Torsional levels of 3-fluorobenzaldehyde

Let φ be the C(on the substituted side)–C–C–O dihedral angle of 3-fluorobenzaldehyde (SMILES O=Cc1cccc(F)c1). In cm⁻¹, on 2π-periodic functions,

H = −(d/dφ)F(d/dφ) + V, F = 1.69 + 0.09 cos φ + 0.13 cos 2φ,
V = 1385 − 22 cos φ − 1392 cos 2φ − 12 cos 3φ + 41 cos 4φ.

V was fitted to MP2/def2-TZVP energies along a relaxed scan (rms error 6 cm⁻¹), and F to the inverse reduced moment of inertia; the rounded numbers define H. Let E₀ < E₁ < … be the levels whose states are even in φ. Bound the ground level E₀ and the spacings above it, and find what they prove about the shape of 3-fluorobenzaldehyde. All claims are about this model, not about experiment.

Bounds, including derived ones, the tabulated min U and any figure marked "at least", are rounded outwards (lower ones down, upper ones up). Percentages come from the printed numbers.

Between 0° and 180°, V peaks at 90° (2818.0). The well at 0° has V = 0.000 and V″ = 5042.00, so its harmonic quantum is √(2·1.91000·5042.00) = 138.782 and its harmonic ground level 69.391. The well at 180° has V = 68.000 and V″ = 4782.00, so its harmonic quantum is √(2·1.73000·4782.00) = 128.630 and its harmonic ground level 132.315.

For any S(φ), Barta's inequality with exp S gives E₀ ≥ min U, where U = V − (FS′)′ − FS′². A cosine series S makes U a polynomial in cos φ, whose minimum is checked by Sturm's theorem.

S = 19 cos φ gives U ≈ 1091.7 + 0.8 cos φ − 1108.7 cos 2φ − 0.2 cos 3φ + 52.7 cos 4φ, with the minima 36.3 at 0° and 35.1 at 180°.

S = 17.89 cos φ + 4.5 cos 2φ gives a U with the minima 68.121 at 7° and 68.190 at 180°.

S = 28.43284 cos φ + 4.5676 cos 2φ − 1.18389 cos 3φ gives a U with the minima 68.85212 at 0°, 68.85226 at 12° and 68.85215 at 180°.

cosines in S | best min U found | distance to the upper bound 68.858127, relative to the zero-point energy 68.9 | time
1 | 35.1 | 49% | 60 ms
2 | 68.12 | 1.1% | 100 ms
3 | 68.8521 | 0.0087% | 200 ms
4 | 68.858060 | 9.7×10⁻⁵% | 300 ms

Excited levels need another argument. Keep cos mφ for m ≤ M. Within the omitted waves H ≥ 1.55m², and only the first 4 of them couple back, so a finite matrix bounds every level from below. That floor passes E₁ only from m ≈ √(131.9/1.55) = 9.2. The upper ends are Ritz values, and the results after this table use M = 36. Rows that would repeat the one above are left out.

M | E₀ | E₁ | time
6 | [−283, 124] | [−248, 190] | 8 ms
12 | [−93, 72] | [−47, 135] | 10 ms
18 | [68.75, 68.88] | [131.71, 131.93] | 20 ms
24 | [68.858098, 68.858142] | [131.907886, 131.907953] | 20 ms
30 | [68.858126, 68.858127] | [131.907931, 131.907932] | 30 ms

In this table Barta's bound with 4 cosines is passed at M = 24. The lowest harmonic level, 69.391, is too high by at least 0.53.

With E₁ in [131.907931, 131.907932], the spacing E₁ − E₀ is 63.049 to 63.050. The same truncation works in the other sector, where the bounds are subtracted before rounding. Among sin mφ, the lowest level is 137.23 to 137.24 above E₀. E₀ is about 2749.1 below the lowest peak, at 90°.

Which levels belong to the well at 180°? A Ritz vector's residual, over the certified distance to the neighbouring levels, bounds the error in any probability (Davis–Kahan), here by 3×10⁻⁷. The weights from 90° to 180°, with its symmetric images, are:

level | energy | weight
E₀ | [68.858126, 68.858127] | ≤ 0.001
E₁ | [131.907931, 131.907932] | ≥ 0.999

So E₁ is the first of these levels to lie mostly in that range, and it is below the well's rim, 2818.0. That conformer of 3-fluorobenzaldehyde is 63.049 to 63.050 cm⁻¹ above the ground level. Against the well at 0°, the minima alone would say 68.00, and the harmonic levels 62.92.

Gaps and ratios use the printed bounds unless stated. Intermediate decimals and uncertified values are each rounded from full precision.